A particle in a convex hexagon

The vertices are A(1, 0), B(5, 1), C(4, 5), D(1, 3), E(0, 2) and F(0, 1). Bound the lowest eigenvalue λ of the continuum −∇² with hard walls.

Bounds are rounded outwards (lower ones down, upper ones up), and mean energies are rounded up. Gaps and errors come from the printed bounds.

Each side has a linear function d that vanishes on it, and a point's distance from it is d/|∇d|.

side | function | length | value at (5/2, 2) | length/distance
AB | d₁ = 4y + 1 − x | √17 | 13/2 | 34/13
BC | d₂ = 21 − 4x − y | √17 | 9 | 17/9
CD | d₃ = 2x + 7 − 3y | √13 | 6 | 13/6
DE | d₄ = x + 2 − y | √2 | 5/2 | 4/5
EF | d₅ = x | 1 | 5/2 | 2/5
FA | d₆ = x + y − 1 | √2 | 7/2 | 4/7

The area is S = 15, the perimeter P = 15.680, and the last column adds up to Q = 8.4424. As 14d₁ + 5d₂ + 17d₃ = 238, the inradius is R ≤ 238/(14√17 + 5√17 + 17√13) ≤ 1.705. With j = 2.4048255… the first zero of J₀, the classical inequalities for convex regions give:

name | inequality | bound
Hersch | λ ≥ (π/2R)² | 0.8487
Makai | λ ≥ (πP/4S)² | 0.6740
Faber–Krahn | λ ≥ πj²/S | 1.211
Pólya–Szegő | λ ≤ j²Q/2S | 1.628
Pólya | λ ≤ (πP/2S)² | 2.697

Next, |∇ψ|² = (1/5)(∂xψ − 2∂yψ)² + (1/5)(2∂xψ + ∂yψ)². The longest chords in these directions are (7/4)×(1, −2) (between B and (13/4, 9/2)) and (20/9)×(2, 1) (between F and (40/9, 29/9)). On a chord t×v, the squared derivative along v costs at least π²/t², so λ ≥ π²(16/245 + 81/2000) ≥ 1.044.

Barta's bound is the infimum of −∇²φ/φ for a positive φ. With φ = d₁^0.9 d₂ d₃^0.9 d₄^0.1 d₅^0.5 d₆^0.2 that ratio is

1.53/d₁² + 1.17/d₃² + 0.18/d₄² + 0.25/d₅² + 0.32/d₆² + 22.68/(d₁d₃) + 0.9/(d₁d₄) + 0.9/(d₁d₅) − 1.08/(d₁d₆) + 9/(d₂d₃) + 0.6/(d₂d₄) + 4/(d₂d₅) + 2/(d₂d₆) − 0.9/(d₃d₄) − 1.8/(d₃d₅) + 0.36/(d₃d₆) − 0.1/(d₄d₅) − 0.2/(d₅d₆).

Exact Bernstein coefficients on 13 triangles show it to be at least 1.03. At (2.7, 2.1), where d = (6.7, 8.1, 6.1, 2.6, 2.7, 3.8), it is 1.037. This bound is below Faber–Krahn's.

Crouzeix–Raviart elements prove λ₂ ≥ 2.80, so Temple's bound is mean − variance/(2.80 − mean). The trial states are d₁d₂d₃d₄d₅d₆ times a polynomial. The mean energy and variance below belong to the polynomial that is best for Temple, and Rayleigh's upper bound has its own.

degree | terms | mean | variance | Temple | Rayleigh | gap/Rayleigh | time
0 | 1 | 2.015 | 2.96 | no bound | 2.015 | – | 7 ms
1 | 3 | 1.636 | 0.855 | 0.901 | 1.594 | 43% | 8 ms
2 | 6 | 1.632 | 0.719 | 1.016 | 1.502 | 32% | 10 ms
4 | 15 | 1.681 | 0.657 | 1.093 | 1.445 | 24% | 20 ms
6 | 28 | 1.701 | 0.576 | 1.176 | 1.426 | 18% | 30 ms
8 | 45 | 1.729 | 0.519 | 1.244 | 1.4183 | 12% | 50 ms

Lehmann–Goerisch with 561 quintic finite-element functions gives 1.412481 ≤ λ ≤ 1.412484. Measured from the latter, Temple's error at degree 8 is about 29 times Rayleigh's. At D, with 168.7°, ψ grows as r^1.07, but these polynomials as r².